Ground state of 5 particles with the Coulomb repulsion 1/r on a prolate spheroid

5 identical classical particles lie on the spheroid ρ² + (z/3)² = 1 (ρ is the distance from the z axis). Each of the 10 pairs adds v = 1/r, with r the straight-line distance. Enclose the lowest energy E₀ over all configurations.

Bounds, including the cost of any other n, are rounded outwards (lower ones down, upper ones up). Gaps come from the printed bounds, and shares of the gap are rounded so that they add up.

The tangent in r² at r = 4.74 gives v ≥ 0.31645 − 0.004695r² (rounded outwards). All points lie in a ball of squared radius 9, so Σ_pairs r² ≤ 225, and E₀ ≥ 2.10. A regular 5-gon at ρ = 1 has the distances 1.176, 1.902. Unrounded, they give v = 0.851, 0.526, so E₀ ≤ 6.89.

The best of 600 numerical descents (point group C2), with its particles grouped by place on the meridian, and with distances and energies from the unrounded positions:
particles | ρ | z | azimuths φ (°) | nearest r
1 | 0.101 | 2.985 | 0 | 1.905
1 | 0.892 | 1.358 | 182 | 1.905
1 | 1 | 0 | 19 | 2.313
1 | 0.892 | −1.358 | 215 | 1.905
1 | 0.101 | −2.985 | 37 | 1.905
Pairs between rows add 0.52488 (1 with 2), 0.32063 (1 with 3), 0.22465 (1 with 4), 0.16751 (1 with 5), 0.43230 (2 with 3), 0.36193 (2 with 4), 0.22465 (2 with 5), 0.43230 (3 with 4), 0.32063 (3 with 5), 0.52488 (4 with 5). The total, verified and rounded up, gives E₀ ≤ 3.53436.

Let K(x, x′) = Σ_m K_m(s, s′) cos m(φ − φ′), s being the place on the meridian. If each K_m is a positive semidefinite form in a few functions of s, then Σ_ij K, with i = j included, is a sum of squares. Subtracting it and sharing the one-body terms among the pairs gives E₀ ≥ 10 min [v − 2K(x, x′) + W(x) + W(x′)] with W = −K(x, x)/4. With functions adapted to the trial configuration above, a semidefinite program picks K at sampled positions, and the minimum is then bounded rigorously on small cells that cover all positions. Its dual, the relaxed optimum, is a pair distribution that no configuration need have. The table gives its (uncertified) particle count and mean z in zones cut midway between the rows above, omitting zones with under 0.01 and merging neighbours whose means nearly coincide. Gaps are relative to 5a|v′(a)| = 2.62, with a = 1.91 the median nearest distance.
functions for m = 0, 1, … | relaxed optimum | lower bound | gap | seconds
4 | 1.6 at 2.98, 0.25 at 0.72, 1.54 at −0.12, 1.61 at −2.98 | 3.170 | 14% | 5.2
5 2 | 1.24 at 2.94, 0.81 at 1.05, 0.82 at 0.08, 0.9 at −1, 1.23 at −2.94 | 3.4614 | 2.8% | 6.2
7 4 1 | 0.99 at 2.99, 1.11 at 1.29, 0.79 at ≈0, 1.11 at −1.29, 1 at −2.99 | 3.5197 | 0.56% | 11
9 6 4 2 | 1 at 2.99, 1.15 at 1.24, 0.71 at ≈0, 1.15 at −1.24, 0.99 at −2.99 | 3.53132 | 0.12% | 10
12 10 8 5 3 1 | 1 at 2.99, 1.01 at 1.34, 0.98 at ≈0, 1.01 at −1.34, 1 at −2.99 | 3.53385 | 0.019% | 14

Of the best kernel's gap of 0.00051 (with shares from unrounded values), 5% is the trial's Σ_ij K, led by m = 1 (4%). Passing from sampled positions to whole cells loses 59%, and the rest is pairs above the minimum.

The number n of particles with |z| < 3 cos(7π/32) ≈ 2.319 is 3 in the trial and 3 in the best kernel's relaxed optimum. Once n is fixed, pairs with two, one or no particles there can have separate minima. For n = 3 a new kernel gives 3 × 0.34935556 + 6 × 0.3565796 + 1 × 0.34634577 ≥ 3.53389. One more kernel is made for n = 0 to 2 together and one for n = 4 to 5 together (34 s in all), and each n takes the best bound from any kernel, the earlier ones included:
n | E, at least
0 | 4.05086
1 | 3.85799
2 | 3.66575
3 | 3.53389
4 | 3.66623
5 | 3.75641
Every ground state thus has n = 3, and any other n costs at least 0.13 more. In all, 3.53389 ≤ E₀ ≤ 3.53436, a gap of 0.018% against the tangent's 55%.